Classical spins with compass and single-ion terms on the square lattice, with J₁, K₁, J₂ and A

The infinite square lattice consists of the integer points (x, y), with metric R² = x² + y². Each site has a classical unit vector S in three dimensions, and each pair of class 1 has the energy J₁ S·S′ + K₁(n·S)(n·S′) and each pair of class 2 has the energy J₂ S·S′. For the separation (x, y) from S to S′, n is the shortest integer vector along (x, y, 0). Each site adds A S_z².

class | R² | example | pairs per site
1 | 1 | (0,0) to (1,0) | 2
2 | 2 | (0,0) to (1,1) | 2

Bound the ground-state energy per site, E₀, for (J₁, K₁, J₂, A) = (3, 5, 3, 2), (−5, 2, 3, −1), (2, 1, 1, 3) and (1, −6, −3, 2).

Lower bounds given as decimals are rounded down. Gaps come from the printed bounds.

The Luttinger–Tisza method relaxes |S| = 1 on every site to ⟨|S|²⟩ = 1 on average. The energy is then a quadratic form in Fourier modes, so E₀ ≥ min λ(k), where λ is the lowest eigenvalue of Λ = ½ Σ M e^(ik·r), summed over the separations r, with M the matrix of a bond S·MS′ (and twice the single-ion matrix at r = 0). Here k·r = ux + vy. The nonzero upper entries are
Λ(x,x) = J₁(cos u + cos v) + K₁ cos u + 2J₂ cos u cos v
Λ(y,y) = J₁(cos u + cos v) + K₁ cos v + 2J₂ cos u cos v
Λ(z,z) = J₁(cos u + cos v) + 2J₂ cos u cos v + A

Symmetric points of the zone, with some exact eigenvalues, are:
k₁ = (0°, 0°): 2J₁ + K₁ + 2J₂ (×2), 2J₁ + 2J₂ + A
k₂ = (180°, 0°): −K₁ − 2J₂, K₁ − 2J₂, A − 2J₂
k₃ = (180°, 180°): 2J₂ − 2J₁ − K₁ (×2), 2J₂ + A − 2J₁

For (3, 5, 3, 2), the largest singular value of M is 8 in class 1 and 3 in class 2, and the single-ion term is at least 0, so term by term E₀ ≥ −2·8 − 2·3 = −22.
In floating point, λ = 14, −11, −5 at the symmetric points. The least found is −11, at k₂. A grid of N steps along each reciprocal period misses at most B(2π/N)²/8, where B sums bounds on Λ's second derivatives in those phases. With B = 28, the grids N = 8, 64, 8192 (refined only where needed, in interval arithmetic) each have the least λ = −11, and so prove E₀ ≥ −13.2, −11.034, −11.0001.
Collinear spins with periods (1,0), (0,2), pointing along [0,1,0] at (0,0); [0,−1,0] at (0,1), have energies per site, coupling by coupling, of (0, −5, −6, 0) and E = −11. So −11.0001 ≤ E₀ ≤ −11. Relative to the size of the upper bound, the gaps were 100% (terms) and 0.00091% (Luttinger–Tisza, all from the grid and rounding).

For (−5, 2, 3, −1), the largest singular value of M is 5 in class 1 and 3 in class 2, and the single-ion term is at least −1, so term by term E₀ ≥ −2·5 − 2·3 − 1 = −17.
Here λ = −5, −8, 14 at the symmetric points. The least found is −8, at k₂. With B = 22, the grids N = 8, 64, 8192 each have the least λ = −8, and so prove E₀ ≥ −9.7, −8.027, −8.0001.
Collinear spins with periods (1,0), (0,2), pointing along [0,1,0] at (0,0); [0,−1,0] at (0,1), have energies (0, −2, −6, 0) and E = −8. So −8.0001 ≤ E₀ ≤ −8. The gaps were 113% (terms) and 0.0013% (Luttinger–Tisza, all from the grid and rounding).

For (2, 1, 1, 3), the largest singular value of M is 3 in class 1 and 1 in class 2, and the single-ion term is at least 0, so term by term E₀ ≥ −2·3 − 2·1 = −8.
Here λ = 7, −3, −3 at the symmetric points. The least found is −3, at k₂ and k₃. With B = 10, the grids N = 8, 64, 8192 each have the least λ = −3, and so prove E₀ ≥ −3.78, −3.013, −3.0001, in 2 s.
Collinear spins with periods (1,1), (1,−1), pointing along [0,−1,0] at (0,0); [0,1,0] at (1,0), have energies (−4, −1, 2, 0) and E = −3. So −3.0001 ≤ E₀ ≤ −3. The gaps were 167% (terms) and 0.0033% (Luttinger–Tisza, all from the grid and rounding).

For (1, −6, −3, 2), the largest singular value of M is 5 in class 1 and 3 in class 2, and the single-ion term is at least 0, so term by term E₀ ≥ −2·5 − 2·3 = −16.
Here λ = −10, 0, −6 at the symmetric points. The least found is −10, at k₁. With B = 22, the grids N = 8, 64, 8192 each have the least λ = −10, and so prove E₀ ≥ −11.7, −10.027, −10.0001.
Parallel spins along (−1,0,0) have energies (2, −6, −6, 0) and E = −10. So −10.0001 ≤ E₀ ≤ −10. The gaps were 60% (terms) and 0.0010% (Luttinger–Tisza, all from the grid and rounding).